Error bounds on the occupation of 10σ in triplet LiAs

LiAs has a bond of 2.42 Å, with z pointing from Li to As. Ĥ is the Coulomb Hamiltonian of 6 electrons (30 more are frozen) in 9 orbitals: 8σ² 9σ² 4π² of Hartree–Fock (ROHF) in cc-pVTZ, and the 5 virtual combinations with the largest summed exchange integrals with them. Its rounded integrals define a finite-basis problem, not the continuum one. Energies are in mEh, with totals counted from E(ROHF) = −2241.690 Eh. The spin-averaged Fock levels are 8σ −635 (85% on As), 9σ −260 (89% on As), 4π −102 (94% on As), 10σ 805, 5π 834 and 2δ 888. Percentages are uncertified weights of orbitals on atoms and, below, of vectors in excitations i → a of the ROHF determinant (only the largest are listed).

ψ is the lowest of 852 ³A₂ states (in C₂v), and A is the occupation of 10σ, the number of electrons in that orbital. Operators are projected on these states. Enclose ⟨A⟩ in ψ from the means E, a and standard deviations σ, Δ of Ĥ, A in trial states φ: configuration interaction truncated by excitation rank. A sharp floor under the second level may be used. Bounds are rounded outwards. Widths are taken from the printed bounds; other table entries, intermediate steps and diagnostics use unrounded values.

As an exception, ratios quoted in the text come from the printed numbers. Bounds on sin θ are rounded up, and the worst-case cos θ down.

The one-electron matrix of A has the rounded eigenvalues 0 (×8), 1. Filling the unrounded ones from either end with 4 up spins and 2 down spins gives A₋ = 0 ≤ A ≤ A₊ = 2. The determinant is an eigenstate of A, with Δ = 0, and its σ² = 287² is 18% 8σ → 2δ, 15% 9σ 4π → 5π 2δ and 14% 9σ 4π → 10σ 5π. The second ³A₂ level (65% 9σ → 10σ), rounded down, is β = 649. A verified Cholesky factorization of Ĥ − β plus a rank-one term proves that only ψ lies below it (this step needs the whole matrix, and is not timed below).

Write ψ = φ cos θ + χ sin θ, with χ ⊥ φ. Any admixture of levels above β adds to the spread of φ's energy, so (Temple, Eckart) tan θ ≤ σ/(β − E), which for CIS is 258.8/(649 + 10.6): at worst, sin θ = 0.366 and cos θ = 0.9306. If B ⪰ 0 has mean b in φ, Cauchy–Schwarz gives ⟨B⟩ ≥ ⟨ψ|B|φ⟩²/b ≥ (b cos θ − Δ sin θ)²/b for a positive bracket (Weinhold). Here a = 0.004 and Δ = 0.06041. For B = A the bracket is 0.004×0.9306 − 0.06041×0.366 = −0.018, which adds nothing to A₋. For B = 2 − A the bracket is 1.996×0.9306 − 0.06041×0.366 = 1.835, so ⟨A⟩ ≤ 2 − 1.835²/1.996 ≈ 0.32.

The same steps for each trial state, with the milliseconds taken to find it, give:
φ | dimension | ms | E | σ | a | Δ | sin θ ≤ | lower | upper
ROHF | 1 | <0.1 | 0.0 | 287 | 0.000 | 0 | 0.405 | A₋ | 0.33
CIS | 15 | 0.2 | −10.6 | 259 | 0.004 | 0.0604 | 0.366 | A₋ | 0.32
CISD | 108 | 1 | −48.7 | 56.7 | 0.010 | 0.120 | 0.0810 | A₋ | 0.043
CISDT | 398 | 12 | −49.6 | 29.6 | 0.011 | 0.123 | 0.0424 | 0.002 | 0.025
CISDTQ | 720 | 57 | −49.8 | 3.40 | 0.0108 | 0.124 | 0.00487 | 0.0095 | 0.0121
CISDTQ5 | 840 | 97 | −49.8 | 0.897 | 0.01077 | 0.124 | 0.00129 | 0.01045 | 0.01109

The width at CISDTQ5 is 5.9% of 0.0108, the distance from ROHF's 0 to the uncertified true 0.0108.

Diagonalization (uncertified) gives E₀ = −49.82 and ⟨A⟩ = 0.010767, and locates the slack. For some of the trial states, the table compares the bound on sin θ that an exact E₀ would allow with the true value, and then shows what the error χ is made of and how much it changes ⟨A⟩:
φ | E − E₀ | Eckart's √((E − E₀)/(β − E₀)) | true sin θ | χ | unsigned cosine of χ and (A − a)φ | linear term, sin 2θ ⟨χ, Aφ⟩ | ⟨A⟩ − a
CIS | 39 | 0.24 | 0.15 | 98% doubles | 0.046 | −0.00085 | 0.0071
CISD | 1.1 | 0.040 | 0.020 | 74% triples | 0.087 | 0.00041 | 0.00066
CISDT | 0.26 | 0.020 | 0.0091 | 98% quadruples | 0.046 | 0.00010 | 0.00017
CISDTQ | 0.0026 | 0.0020 | 0.00077 | 95% 5-fold excitations | 0.011 | 2.0×10⁻⁶ | 2.6×10⁻⁶
CISDTQ5 | 0.00015 | 0.00046 | 0.00016 | 99.6% 6-fold excitations | 0.0037 | 1.5×10⁻⁷ | 1.9×10⁻⁷

At CISD, the bound on sin θ is 4.0 times the truth: it allows for an error only 699 above E₀, while the root-mean-square excitation is 2890. For CISD, (A − a)φ is 81% doubles and χ mainly triples, and taking the two as parallel overstates the linear term 11-fold.

With CISDTQ5's sin θ ≤ 0.00129, other observables are bounded too:
observable | range | ROHF | a | Δ | lower | upper
number of promoted electrons, the total occupation of the orbitals that ROHF leaves empty | [0, 6] | 0 | 0.0452 | 0.269 | 0.0444 | 0.0459
dipole moment μ_z, Σqz over all charges q, about the centre of nuclear charge (in D) | [−25, 8.6] | −7.221 | −7.245 | 5.11 | −7.259 | −7.232

Varying Li–As, with new orbitals, CISDTQ5 gives:
Li–As | β − E | σ | sin θ ≤ | range | a | Δ | lower | upper
2.10 Å | 720 | 0.928 | 0.00129 | [0, 2] | 0.00994 | 0.118 | 0.00963 | 0.01025
2.42 Å | 699 | 0.897 | 0.00129 | [0, 2] | 0.01077 | 0.124 | 0.01045 | 0.01109
2.80 Å | 665 | 0.854 | 0.00129 | [0, 2] | 0.01173 | 0.130 | 0.01139 | 0.01207
3.30 Å | 617 | 0.813 | 0.00132 | [0, 2] | 0.01292 | 0.139 | 0.01255 | 0.01329
3.90 Å | 563 | 0.794 | 0.00142 | [0, 2] | 0.01442 | 0.149 | 0.01399 | 0.01484

So ⟨A⟩ rises at each step from 2.10 Å to 3.90 Å.